O(5) quantum rotors on the Shastry–Sutherland lattice

Each site of the infinite Shastry–Sutherland lattice (a square lattice with orthogonal diagonals in every second square) has a unit vector n with 5 components, whose squared angular momentum L² has levels l(l + 3). A site has 4 square bonds and 1 diagonal bond.
H = ½ Σ L_i² − 10 Σ_square n_i·n_j − 10 Σ_diagonal n_i·n_j.
Bound the ground-state energy per site, e.

Bounds are rounded outwards (lower ones down, upper ones up). Gaps come from the printed bounds.

Write the coupling as −25n·γn, where the matrix γ has 0.2 on square bonds and 0.2 on diagonal bonds. Then −1 ≤ γ ≤ 1, and dropping L² gives e ≥ −25. Next give each bond the share |γ_ij| of its ends' kinetic energy. Its ground state is rotation invariant, and there it is |γ_ij| times the pendulum L² − 50 cos θ, with cos θ = n_i·n_j, which is tridiagonal on the zonal harmonics C_l, since cos θ C_l = ((l + 3)C_(l+1) + l C_(l−1))/(2l + 3). Its off-diagonal entries are negative, so putting any positive numbers in place of the C_l bounds it by the least ratio of a row's value to its C_l. Successive ratios C_l/C_(l−1) = 0.65, 0.528, 0.432, 0.357, 0.298, 0.257, 0.282, 1, 1, … give at least −32.51. The shares add up to ½ per site, so e ≥ −16.255.

Completing a square gives L_i² ≥ div F_i − F_i² for any tangent field F_i. For a matrix B = b(γ), let F_i be the part of (Bn)_i tangent to the sphere, and s = n_i·(Bn)_i. Then L_i² ≥ 4(B_ii − s) + s² − (Bn)_i², and s² − 4s ≥ −4. What is left of H is a quadratic form in unit vectors, which its extreme eigenvalue bounds, so
e ≥ 2 tr b − 2 − ½ max(b² + 50γ),
with the trace taken per site and the maximum over −1 ≤ γ ≤ 1. Closed walks, with steps u = 0.2 and v = 0.2, give tr γ² = 4u² + v² = 0.2, tr γ³ = 6u²v = 0.048, tr γ⁴ = 36u⁴ + 16u²v² + v⁴ = 0.0848, tr γ⁵ = 120u⁴v + 20u²v³ = 0.0448 and tr γ⁶ = 400u⁶ + 360u⁴v² + 36u²v⁴ + v⁶ = 0.051008, while tr γ = 0.
b = 5.58 − 4.48γ has tr b = 5.58 and b² + 50γ = 31.1364 + 0.0032γ + 20.0704γ² ≤ 51.21, so e ≥ −16.445.
b = 7.01 − 4.2γ − 2.41γ² has tr b = 6.528 and b² + 50γ = 49.1401 − 8.884γ − 16.1482γ² + 20.244γ³ + 5.8081γ⁴ ≤ 50.16, so e ≥ −14.024.
b = 7.07 − 3.66γ − 1.92γ² − 1.19γ³ has tr b = 6.62888 and b² + 50γ = 49.9849 − 1.7524γ − 13.7532γ² − 2.7722γ³ + 12.3972γ⁴ + 4.5696γ⁵ + 1.4161γ⁶ ≤ 50.09, so e ≥ −13.788.
The spherical model's b = √(50 − 50γ) has tr b ≥ 6.8100 by Gauss quadrature, so e ≥ −13.380, which is the spin-wave energy less 2.

From above, independent rotors with |ψ|² = exp(κ cos θ) have ⟨cos θ⟩ = m(κ) = I_(5/2)(κ)/I_(3/2)(κ) and energy ½κm − 25m². At κ = 12, m = 0.8409 and e ≤ −12.632. If |ψ|² is the distribution of the directions of correlated Gaussian vectors, the bound is only −11.252.

The table collects the lower bounds, by the degree of b. Gaps to −12.632 are relative to the best trial state's zero-point energy, −12.632 + 25 = 12.368.
method | e ≥ | gap | seconds
single bonds | −16.255 | 29% | –
degree 1 | −16.445 | 31% | 0.005
degree 2 | −14.024 | 11% | 0.007
degree 3 | −13.788 | 9.3% | 0.01
degree 5 | −13.498 | 7.0% | 0.03
degree 8 | −13.411 | 6.3% | 0.1
square root | −13.380 | 6.0% | 0.1
So −13.380 ≤ e ≤ −12.632. Second-order perturbation theory gives −(2 × 100 + 1/2 × 100)/20 ≈ −12.500, above a trial state. Spin waves give −25 + 2 × 6.810 ≈ −11.38, above a trial state.

With N components, the coupling scaled as N(N − 1), and the better lower bound's gap relative to the size of the upper bound:
N | factor | e ≥ (bonds) | e ≥ (square root) | e ≤ | state | gap
2 | 0.1 | −1.743 | −1.549 | −1.442 | product | 7.4%
3 | 0.3 | −5.023 | −4.270 | −4.011 | product | 6.5%
9 | 3.6 | −57.48 | −46.32 | −43.91 | product | 5.5%
16 | 12 | −189.85 | −151.20 | −143.71 | Gaussian | 5.2%
32 | 49.6 | −779.75 | −616.73 | −601.49 | Gaussian | 2.5%